Where the heavier nuclei go in HeH₄⁵⁺ as a piece of the face-centred cubic lattice

Sites 1–5 are fixed at (0,1,1), (0,2,0), (1,0,1), (1,1,2) and (2,2,2), in units of 1.4/√2. Arrangement I has He on 1; II has He on 2; III has He on 3. The other sites hold protons. An electron in ℝ³ has H = −½Δ − Σ Zᵢ/rᵢ in atomic units, Zᵢ being the 5 charges and rᵢ its distances to them. How do I, II and III rank by the ground energy E, and by E + U with the nuclear repulsion U?

Bounds are rounded outwards (lower ones down, upper ones up). Differences and the percentage come from the printed bounds.

First, each one's point group, its repulsion, and the upper bound from an atomic orbital exp(−Zᵢrᵢ) on the best site:
I (C₁): U = 8/1.4 + 5/√5.88 + 1/2.8 is in [8.13339, 8.13340]. Site 1 feels the potential 3/1.4 + 1/2.42 ≈ 2.56, and gives E ≤ −4.52.
II (C₁): U = 6/1.4 + 6/√5.88 + 2/2.8 is in [7.47435, 7.47436]. Site 2 feels the potential 1/1.4 + 2/2.42 + 1/2.8 ≈ 1.90, and gives E ≤ −3.88.
III (Cs): U = 7/1.4 + 6/√5.88 + 1/2.8 is in [7.83150, 7.83151]. Site 3 feels the potential 2/1.4 + 2/2.42 ≈ 2.26, and gives E ≤ −4.23.

By Lieb's monotonicity theorem, E can't fall if none of the 10 distances shrinks. No matching of equal nuclei does that for any two of I, II and III.

Write E = −k²/2. Relative to −½Δ + k²/2, each k/rᵢ has the eigenvalue 1/n on the nth shell of Sturmians (hydrogen orbitals with exponent k) about its site. Raising these to 1/(N+1) past shell N can only strengthen the attraction, and dropping them only weaken it, so finite matrices enclose E (Birman–Schwinger). The table has these enclosures, and how many of the 3 pairs they order.
N | I | II | III | by E | by E+U | time
2 | [−5.69, −3.26] | [−5.60, −2.81] | [−5.65, −3.13] | 0 | 0 | 80 ms
4 | [−4.79, −4.33] | [−4.34, −3.78] | [−4.62, −4.10] | 0 | 0 | 0.1 s
6 | [−4.69, −4.54] | [−4.16, −3.98] | [−4.49, −4.33] | 3 | 0 | 0.4 s
9 | [−4.650, −4.603] | [−4.108, −4.046] | [−4.447, −4.396] | 3 | 2 | 3.2 s

N = 9 leaves open II/III in E + U. The ground state is invariant under its point group, and the same shells give a floor ρ under the second invariant level. So an invariant Gaussian trial function with variance σ² has Temple's E ≥ ⟨H⟩ − σ²/(ρ − ⟨H⟩).
II: 565 functions (20 s) give E ≤ ⟨H⟩ ≤ −4.082638 and σ² ≤ 0.000103; with ρ = −3.46, E(II) ≥ −4.082638 − 0.000103/0.622638 ≥ −4.08281.
III: 308 functions (11 s) give E ≤ ⟨H⟩ ≤ −4.427208 and σ² ≤ 0.000128; with ρ = −3.27, E(III) ≥ −4.427208 − 0.000128/1.157208 ≥ −4.42732.

With the best bounds above, the differences in E are III − I in [0.175, 0.223] and II − III in [0.34439, 0.34469]. So I < III < II. The widest enclosure is 9.0% of the least difference between I and II, 0.52019. The differences in E + U are III − II in [0.01245, 0.01277] and I − III in [0.079, 0.127]. So II < III < I.